Moment hierarchy for the transverse-field Ising ferromagnet on a three-coordinated hexagonal net, J = (−1, −1), h = 2

Spins 1/2 with Pauli matrices X, Y, Z sit on an infinite three-coordinated hexagonal net. Its 3D cell has six sites (A1 to A6), and A3(0,0,1) is A3 shifted by (0,0,1) cells. Each cell's nine bonds form two symmetry classes:
class 1, J₁ = −1: A1–A5, A2–A6, A3–A4 (making dimers)
class 2, J₂ = −1: A1–A2, A1–A3, A2–A3(0,0,1), A4–A5(1,1,0), A4–A6(0,1,−1), A5–A6(−1,0,0) (making chains)
H = Σ J ZᵢZⱼ − h Σ Xᵢ counts each bond once, with h = 2. Bound the ground-state energy per site, e.

Bounds and proved ranges are rounded outwards (lower ends down, upper ends up). Gaps and percentages come from the printed numbers.

Let z₁, z₂ be the means of ⟨ZZ⟩ over each class and x that of ⟨X⟩ over the sites. Then e = −0.5 z₁ − z₂ − 2x. Squares give a first bound. Products are symmetrized, so that anticommuting strings cancel, and a string outside H is bounded by ±1.
Call A1 site 0 and A5, A2, A3 sites 1 to 3, with T₁ = Z₀Z₁, T₂ = Z₀Z₂+Z₀Z₃ and T₃ = X₀. For V = −1.25 + 0.25 T₁ + 0.25 T₂ + T₃,
  0 ≤ V² = 1.5625 − 0.625 T₁ − 0.625 T₂ − 2.5 T₃ + 0.0625 T₁² + 0.125 T₁T₂ + 0.5 T₁T₃ + 0.0625 T₂² + 0.5 T₂T₃ + T₃².
On average T₁ = z₁, T₂ = 2z₂, T₃ = x, T₁² = 1, T₁T₂ ≤ 2, T₁T₃ = 0, T₂² ≤ 4, T₂T₃ = 0 and T₃² = 1, so −0.625 z₁ − 1.25 z₂ − 2.5 x ≥ −3.125.
Multiplying by 0.8 gives e ≥ −2.5000.

Any state bounds e from above. These repeat a unit along the given cell vectors, perhaps with commuting or disjoint gates on top, so that interval arithmetic can evaluate them on the infinite lattice.
optimized unit | repeated by | e ≤
six unentangled spins | (1,0,0) (0,1,0) (0,0,1) | −2.1666
six spins with 9 commuting gates exp(−iθSᶻSᶻ), one a bond, in local axes | (1,0,0) (0,1,0) (0,0,1) | −2.2052
one 14-site and one 4-site cluster | (1,1,−2) (1,0,0) (0,1,1) | −2.1919
one 12-site cluster joined by three 4-site gates | (1,0,0) (0,1,0) (0,0,2) | −2.2105

The matrix ⟨P†Q⟩ over any list of operators is positive semidefinite in every state. A ground state averaged over symmetries keeps its energy, so entries can be equated under translations and 12 point operations, and many vanish or coincide by spin symmetries and time reversal. Optimizing over the remaining entries, or moments, is a semidefinite program, whose dual certificate is verified in interval arithmetic. The list is centred on A1, with 1 included, and reach is the sum of an operator's sites' distances from the centre, in bonds. For example, with A1, A5, A2, A3 as sites 0 to 3, the matrix's real part includes
P \ Q | Z₀ | Z₁ | Z₂ | Z₃ | iY₀
Z₀ | 1 | z₁ | z₂ | z₂ | x
Z₁ | z₁ | 1 | ⟨Z₁Z₂⟩ | ⟨Z₁Z₂⟩ | 0
Z₂ | z₂ | ⟨Z₁Z₂⟩ | 1 | ⟨Z₂Z₃⟩ | 0
Z₃ | z₂ | ⟨Z₁Z₂⟩ | ⟨Z₂Z₃⟩ | 1 | 0
iY₀ | x | 0 | 0 | 0 | 1

rung | operators added (how many) | moments | e ≥ | relative gap to −2.2105 | uncertified z₁, z₂, x | seconds
1 | X, Y, Z to reach 1 (12); H's own bond strings to reach 1 (3) | 16 | −2.3325 | 5.5% | 0.53, 0.53, 0.77 | <0.1
2 | X, Y, Z to reach 3 (66); H's own bond strings to reach 3 (9) | 181 | −2.2549 | 2.0% | 0.50, 0.50, 0.75 | <0.1
3 | other Pauli strings on bonds to reach 1 (24) | 310 | −2.2352 | 1.1% | 0.46, 0.46, 0.77 | 0.1
4 | products of spins two steps apart to reach 2 (81) | 764 | −2.2299 | 0.88% | 0.45, 0.45, 0.78 | 0.4
5 | three-spin products to reach 2 (81) | 1127 | −2.2282 | 0.80% | 0.45, 0.45, 0.78 | 0.9
6 | X, Y, Z to reach 4 (126); H's own bond strings to reach 5 (21); other Pauli strings on bonds to reach 3 (72); three-spin products to reach 3 (243) | 4370 | −2.2208 | 0.47% | 0.44, 0.44, 0.78 | 17
Three-spin products live on connected triples.

Starting from rung 5's −2.2282, each group of operators is either dropped or extended by one shell, and the extensions' gains were used to choose rung 6:
operators | e ≥ if dropped | next reach (how many) | moments | e ≥ if extended
X, Y, Z | −2.2409 | 4 (126) | 2330 | −2.2230
H's own bond strings | −2.2283 | 5 (21) | 1428 | −2.2281
other Pauli strings on bonds | −2.2290 | 3 (72) | 1579 | −2.2266
products of spins two steps apart | −2.2300 | not run | – | –
three-spin products | −2.2299 | 3 (243) | 2308 | −2.2256
Dropping X, Y, Z costs most, 0.0127 or 72% of that rung's gap. Of the extensions that were run, that of X, Y, Z gains most, 0.0052 or 29% of that rung's gap. Adding other Pauli strings on bonds gained 0.0197 at first, but only 0.0008 of that is lost by dropping them now.

Rung 6 raises the −2.5000 worked out above to −2.2208, with a separate certificate that isn't printed. So −2.2208 ≤ e ≤ −2.2105, which is 0.0439 to 0.0542 below the unentangled state's −2.1666. Quantum Monte Carlo on 768 sites at temperature 1/10 gives an uncertified −2.2129 ± 0.0005. Minimizing and maximizing a mean under rung 5 and e ≤ −2.2105 bounds it too.
symmetry-averaged mean | rung 6, uncertified | best trial state | proved range
z₁ | 0.442 | 0.459 | 0.255 to 0.613
z₂ | 0.442 | 0.460 | 0.274 to 0.605
x | 0.779 | 0.761 | 0.653 to 0.895
ZZ on A1–A2(0,0,−1) (2 steps) | 0.355 | not run | 0.128 to 0.567
ZZ on A1–A4 (2 steps) | 0.354 | not run | 0.139 to 0.564
ZZ on A1–A1(0,0,1) (3 steps) | 0.332 | not run | 0.051 to 0.567
ZZ on A1–A4(0,0,1) (3 steps) | 0.332 | not run | not run
ZZ on A1–A4(0,−1,0) (4 steps) | 0.331 | not run | not run

At other values of h, rung 5 and a state with commuting gates, its repeating unit and angles chosen afresh for each row, give these bounds, beside the rung's uncertified means:
h | e ≥ | e ≤ | relative gap | z₁ | z₂ | x | ZZ on A1–A2(0,0,−1)
0.5 | −1.5419 | −1.5418 | 0.0065% | 0.97 | 0.97 | 0.17 | 0.97
1 | −1.6706 | −1.6689 | 0.10% | 0.88 | 0.88 | 0.35 | 0.88
1.5 | −1.8950 | −1.8868 | 0.43% | 0.71 | 0.71 | 0.55 | 0.69
2.5 | −2.6597 | −2.6407 | 0.72% | 0.24 | 0.24 | 0.92 | 0.11
3 | −3.1290 | −3.1194 | 0.31% | 0.18 | 0.18 | 0.95 | 0.06
4 | −4.0951 | −4.0913 | 0.093% | 0.13 | 0.13 | 0.98 | 0.03